A donor in a prolate valley and a parabolic well

The masses along x, y and z are 1, 1 and 20. In effective atomic units H = ½p_x² + ½p_y² + 0.025p_z² + 0.225z² − 1/r. Enclose E, the lowest level with L_z = m = 2 and even parity under z → −z, in the 3D continuum.

Bounds are rounded outwards (lower ones down, upper ones up). Gaps and percentages come from the printed numbers.

Without the attraction the spectrum starts at E₀ = 0.075, the zero-point energy of the well.

Lowering every inverse mass to 0.05 and dropping the harmonic term leaves a Coulomb level with n = 3, so E ≥ −1/(2·0.05·3²) ≥ −1.11112. The kinetic energy contains 0.025(p_x² + p_y² + p_z²) and 0.475(p_x² + p_y²). Each can take part of the charge, as a Coulomb problem in 3 and 2 dimensions with n ≥ 3 and 5/2. Shares in the ratio 0.45 : 5.9375 give E ≥ −1/12.775 ≥ −0.07828. From above, the trial function r² e^(−λr) with nℓ = 3d has ⟨H⟩ = (121/280)λ² − (1/3)λ + 0.45/λ², and λ = 1.1 gives E ≤ 0.52813.

To prove E ≥ ε, show that H − ε has no negative eigenvalue. For a share t of the kinetic energy, write H − ε = [t(p² + λ²)/2 − 1/r] + W. The bracket is diagonal in the Sturmians, which are Coulomb functions with the common exponent λ and ⟨1/r⟩ = 1. Its entries are tλn − 1, with n = radial nodes + ℓ + 1, so only the first few are negative. W is a sum of squares ‖Xψ‖². Projecting each Xψ on a few Sturmians can only lower it, and leaves a finite matrix (Bazley–Fox).

Take t = 0.05, λ = 2.9 and ε = −0.21026, so that W = 0.475(p_x² + p_y²) + 0.225z² + 0.00001. Drop the last term, which is positive. Let c₁ to c₈ be ψ's coefficients on (nℓ) = 3d, 4d, 5d, 5g, 6d, 6g, 7d, 7g. The bracket is nonnegative on all others, and on these it gives
  −0.565c₁² − 0.42c₂² − 0.275c₃² − 0.275c₄² − 0.13c₅² − 0.13c₆² + 0.015c₇² + 0.015c₈².
Projected on n ≤ 5, the term in p_x² + p_y² adds
  3.490(c₁ + (17√6/114)c₂ − 0.1149c₃ + (25√7/266)c₄ − (2√14/133)c₅ + 0.07863c₆)²
  + 3.698(c₂ + (9√14/119)c₃ − (√42/714)c₄ − (4√21/119)c₅ + 0.2153c₆)²
  + 2.500(c₃ − (√3/54)c₄ + (√6/4)c₅ − (√30/54)c₆)²
  + 1.531(c₄ + (√10/10)c₆)²
  + 1.378(c₅)²
  + 1.378(c₆)².
The term in z² adds
  0.05535(c₁ − (√6/2)c₂ + (√21/7)c₃ + (5√7/7)c₄ − (√14/28)c₅ − (√70/14)c₆)²
  + 0.08303(c₂ − (3√14/7)c₃ − (10√42/63)c₄ + (3√21/14)c₅ + 2.114c₆ − (√21/21)c₇ − (√2310/63)c₈)².
The sum has the diagonal 2.98, 3.91, 2.80, 1.76, 2.37, 2.01, 0.0190, 0.0633. Eliminating c₈ down to c₁ gives the pivots 0.063, 0.016, 1.72, 2.27, 1.57, 1.84, 2.42, 1.72. With no negative pivots, E ≥ −0.21026.

Now every square is projected on n ≤ N + 1 and ℓ ≤ max ℓ + 1. The upper bound is Rayleigh–Ritz's on n ≤ N, with its own λ, and both are checked in interval arithmetic.
N | max ℓ | functions | λ | t | lower | upper | gap/binding | seconds, given λ
3 | 2 | 1 | 3.5 | 0.048 | −0.30 | 0.53 | 11 | 0.03
4 | 3 | 2 | 2.9 | 0.05 | −0.22 | 0.50 | 9.4 | 0.05
5 | 4 | 4 | 2.6 | – | none found | 0.2610 | – | 0.06
7 | 6 | 9 | 2.5 | – | none found | 0.1611 | – | 0.1
9 | 8 | 16 | 2 | 0.042 | −0.073 | 0.11 | 2.4 | 0.03
12 | 11 | 30 | 2 | 0.034 | −0.045 | 0.073 | 1.5 | 0.05
16 | 15 | 56 | 2.5 | 0.022 | −0.027 | 0.037 | 0.83 | 0.06
22 | 19 | 108 | 3 | 0.015 | −0.016 | 0.019 | 0.45 | 0.07
30 | 23 | 198 | 3 | 0.014 | −0.0091 | 0.010 | 0.25 | 0.1
42 | 29 | 378 | 4 | 0.0085 | −0.0060 | 0.0019 | 0.10 | 0.3
57 | 37 | 684 | 5 | 0.0056 | −0.0048 | −0.0020 | 0.036 | 0.9
λ and t are only roughly tuned in each row, so a row can do worse than an earlier bound. The binding energy obeys 0.0770 ≤ E₀ − E ≤ 0.0798, and relative gaps use its lower end. The earlier lower bounds fall short of the best upper one by 1440% (heaviest mass), 99.1% (split charge) and 270% (the worked projection).

At N = 30 and ε = −0.0091, W = 0.493(p_x² + p_y²) + 0.018|p_z − 3iz|² + 0.063z² + 0.0001. Without the term in p_x² + p_y², the bound is −3.4; without |p_z − 3iz|², the bound is −0.0111; without z², the bound is −0.018.

Keeping only the lowest angular momenta, at N = 30 and the same λ, with t searched afresh:
max ℓ | its weight in ψ at N = 57 (uncertified) | lower | upper
2 | 0.3101 | −0.22 | 0.50
4 | 0.1915 | −0.16 | 0.26
6 | 0.1416 | −0.12 | 0.16
8 | 0.1046 | −0.082 | 0.11
10 | 0.0763 | −0.064 | 0.073

The best Ritz function's moments (uncertified), with the first trial's in brackets, are ⟨1/r⟩ ≈ 0.167 (0.367), ⟨x² + y²⟩ ≈ 56.2 (9.92), ⟨z²⟩ ≈ 0.181 (1.65), ⟨p_x² + p_y²⟩ ≈ 0.176 (1.04) and ⟨p_z²⟩ ≈ 1.43 (0.173).

Other levels, bounded the same way:
sector | level | lower | upper | level − E ≥ | ≤
m = 0, even in z | 1 | −1.042288 | −1.042248 | −1.040288 | −1.037448
m = 1, even in z | 1 | −0.13423 | −0.13399 | −0.13223 | −0.12919